Five particles with a linear potential: the lowest level of each permutation symmetry

Five particles of equal mass move in the three-dimensional continuum at zero total momentum, with H = Σpᵢ²/2m + Σv(rᵢⱼ) over 10 pairs and v(r) = r. Units are ħ = m = 1. Functions of their positions are sorted by Young diagrams, from the symmetric [5] to the antisymmetric [1,1,1,1,1]. Bound the bottom E of the spectrum for each diagram. Which orderings follow?

Bounds and ranges are rounded outwards (lower ends down, upper ends up). Gaps come from the printed numbers.

Pairs. At zero total momentum H is the sum over pairs of ap² + v with a = 2/5 (Hall–Post), so an even pair is above that operator's lowest even level, and an odd pair above its lowest odd one. These are at least 1.722 and 2.476. On average, even pairs outnumber odd ones by the diagram's content, Σ(column − row).
Stars. H is also half the sum, over each choice of a central particle, of the others moving independently around it in ap² + v with a = 1/4 (Lévy-Leblond). They must fill its levels as if each column of the diagram were one kind of fermion. Let Fₙ be the sum of the lowest n states; labels such as 1p count the levels within a partial wave. A column of length n then contributes [(5 − n)Fₙ + nFₙ₋₁]/2. The lowest states are at or above 1.472 (1s) and 2.117 (1p ×3).
diagram | content | even, odd pairs | pairs: E ≥
[5] | 10 | 10, 0 | 17.22
[4,1] | 5 | 7.5, 2.5 | 19.10
[3,2] | 2 | 6, 4 | 20.23
[3,1,1] | 0 | 5, 5 | 20.99
[2,2,1] | −2 | 4, 6 | 21.74
[2,1,1,1] | −5 | 2.5, 7.5 | 22.87
[1,1,1,1,1] | −10 | 0, 10 | 24.76
Stars beat pairs for none of these; for [1,1,1,1,1] they give 2.5 F₄ ≥ 19.55.

Upper bounds come from one determinant for each column, a product that has exactly that symmetry because the columns fill nested sets of oscillator orbitals, the lowest being exp(−r²/2s), filled in the order x, y, z, xx, xy, xz, yy, …. With Q quanta, their internal kinetic energy is (Q + 6)/2s, and their potential energy is a sum of Talmi integrals Iₖ, the means of v in the densities r²ᵏ exp(−r²/2s). As v is concave in r², any tangent α + λr² lies above it, and that solvable problem bounds E from the same side (envelope theory). The gap to the best lower bound is relative to the trial state's kinetic energy.
diagram | Q | ⟨V⟩ | s | E ≤ | envelope: E ≤ | gap
[5] | 0 | 10I₀ | 0.521 | 17.28 | 18.25 | 1.0%
[4,1] | 1 | (15/2)I₀ + (5/2)I₁ | 0.547 | 19.19 | 20.23 | 1.4%
[3,2] | 2 | (23/4)I₀ + (7/2)I₁ + (3/4)I₂ | 0.571 | 21.02 | 22.11 | 11%
[3,1,1] | 2 | 5I₀ + 5I₁ | 0.569 | 21.08 | 22.11 | 1.3%
[2,2,1] | 3 | (7/2)I₀ + (11/2)I₁ + I₂ | 0.59 | 22.87 | 23.91 | 15%
[2,1,1,1] | 3 | (5/2)I₀ + (15/2)I₁ | 0.588 | 22.95 | 23.91 | 1.0%
[1,1,1,1,1] | 5 | (81/8)I₁ − (11/4)I₂ + (21/8)I₃ | 0.627 | 26.34 | 27.34 | 18%

What follows. The bounds order 19 of the 21 pairs of diagrams, through chains of these steps: [5] is below [4,1]; [4,1] is below [3,2] and [3,1,1]; [3,2] and [3,1,1] are below [2,2,1] and [2,1,1,1]; [2,2,1] and [2,1,1,1] are below [1,1,1,1,1]. The step from [5] to [4,1] costs between 1.82 and 1.97.